Positive kernels for the spin-1 chain with Ising couplings 1/r², a transverse field, single-ion anisotropy and short-range Ising bonds

Each site n ∈ ℤ has a spin Sₙ of length 1 (ħ = 1), and

H = Σₙ Σᵣ J(r) SˣₙSˣₙ₊ᵣ + Σₙ [−Sᶻₙ + 0.5 [(Sᶻₙ)² + SˣₙSˣₙ₊₁]],

with J(r) = 1/r² for every r ≥ 1. Bound the ground-state energy per site, e, with no cut-off on the range.

Bounds are rounded outwards (lower ones down, upper ones up), and each term of a lower bound is rounded down. Gaps and percentages come from the printed numbers.

For a block of ℓ adjacent spins with total spin T, let Q(ℓ) = (Tˣ)² ≥ 0. Summed over positions, it holds each pair at distance r < ℓ with weight 2(ℓ − r), and each (Sˣₙ)² with weight ℓ. Since J = 1, 1/4, 1/9, 1/16, 1/25, 1/36, … is convex, the numbers a(ℓ) = [J(ℓ − 1) − 2J(ℓ) + J(ℓ + 1)]/2 are positive: a(4) = 47/3600, a(5) = 37/7200, a(6) ≈ 0.00243, a(7) ≈ 0.00129, …. Per site, the sum of a(ℓ)Q(ℓ) over ℓ ≥ 4 is ½G(0) (Sˣₙ)² + Σᵣ G(r) SˣₙSˣₙ₊ᵣ, where G equals J for r ≥ 3 and continues inwards along a straight line, G(2) = 23/144, G(1) = 5/24 and G(0) = 37/144. G is called a positive kernel because this operator is nonnegative.

Taking that operator out of H leaves J − G = 19/24 at r = 1 and 13/144 at r = 2, the short-range terms, and the self-energy −(37/288) (Sˣₙ)². This is the sum of the translates of

K = (31/48) (Sˣ₁Sˣ₂ + Sˣ₂Sˣ₃) + (13/144) Sˣ₁Sˣ₃ − (1/3) (Sᶻ₁ + Sᶻ₂ + Sᶻ₃) + (1/6) [(Sᶻ₁)² + (Sᶻ₂)² + (Sᶻ₃)²] − (37/864) [(Sˣ₁)² + (Sˣ₂)² + (Sˣ₃)²],

and so at least K's lowest level per site. The sectors of K begin at −1.2699 for even parity of the number of steps down from all spins up and −1.2694 for odd. So e ≥ −1.2699.

A matrix-product state of bond dimension 24, with blocks of over 49 spins bounded piecewise by Cauchy–Schwarz, gives e ≤ −1.2417. It has ⟨Q(4)⟩ = 0.20, ⟨Q(5)⟩ = 1.14, ⟨Q(6)⟩ = 0.30, ⟨Q(7)⟩ = 1.24 and ⟨Q(12)⟩ = 0.60. Its Σ a(ℓ)⟨Q(ℓ)⟩ over 4 ≤ ℓ ≤ 49 is 0.013, which is 46% of the gap from −1.2417 down to −1.2699.

Using only blocks with ℓ ≥ 6 gives G(0), …, G(4) ≈ 0.1011, 0.0889, 0.0767, 0.0644, 0.0522, so J − G ≈ 0.9111, 0.1733, 0.0467, 0.0103. Sharing each remaining term unevenly among its copies on five spins gives

K = 0.195 Sˣ₁Sˣ₂ + 0.505 Sˣ₂Sˣ₃ + 0.5111 Sˣ₃Sˣ₄ + 0.2 Sˣ₄Sˣ₅ + 0.05 Sˣ₁Sˣ₃ + 0.0733 Sˣ₂Sˣ₄ + 0.05 Sˣ₃Sˣ₅ + 0.02335 Sˣ₁Sˣ₄ + 0.02335 Sˣ₂Sˣ₅ + 0.0103 Sˣ₁Sˣ₅ − 0.005 Sᶻ₁ − 0.275 Sᶻ₂ − 0.43 Sᶻ₃ − 0.285 Sᶻ₄ − 0.005 Sᶻ₅ + 0.01 (Sᶻ₁)² + 0.135 (Sᶻ₂)² + 0.205 (Sᶻ₃)² + 0.14 (Sᶻ₄)² + 0.01 (Sᶻ₅)² + 0.14 (Sˣ₁)² − 0.06 (Sˣ₂)² − 0.2056 (Sˣ₃)² − 0.07 (Sˣ₄)² + 0.145 (Sˣ₅)².

The sectors of K begin at −1.2468 for even parity and −1.2468 for odd. So e ≥ −1.2468 − 0.0003 (rounding of the couplings) = −1.2471.

Below, couplings that fit in a cluster are bounded by minimizing over density matrices with equal left and right marginals. The longer ones are each set to their least value, −J(r), or absorbed in a kernel that equals J at those distances. It is the straight line, or an optimized one that may hold any squares of weighted sums of 25 adjacent spins. A gap is the distance to −1.2417 as a fraction of that bound's depth below the infinite-temperature energy of 1/3.

spins | ΣJ beyond the cluster | bond by bond | gap | straight line | gap | optimized | gap | its time
3 | 0.39 | −1.574 | 21% | −1.256 | 0.91% | −1.2471 | 0.34% | 0.07 s
4 | 0.28 | −1.561 | 20% | −1.253 | 0.72% | −1.2452 | 0.22% | 0.1 s
5 | 0.22 | −1.443 | 13% | −1.2467 | 0.32% | −1.24381 | 0.13% | 3 s

Altogether −1.24381 ≤ e ≤ −1.2417. The lower bound comes from the table's optimized entry for five spins, by a separate certificate that is not printed. On five spins the optimized kernel leaves a gap of 0.00211, 95 times smaller than the 0.2013 from bounding far bonds one by one. The kernels there, and the uncertified means of SˣₙSˣₙ₊ᵣ, are:

r | J | straight-line G | optimized G | mean with the optimized G | in the trial state
0 | – | 0.101 | 0.066 | – | –
1 | 1.0 | 0.089 | 0.049 | −0.891 | −0.892
2 | 0.25 | 0.077 | 0.039 | 0.889 | 0.890
3 | 0.11 | 0.064 | 0.035 | −0.889 | −0.891
4 | 0.063 | 0.052 | 0.036 | 0.887 | 0.891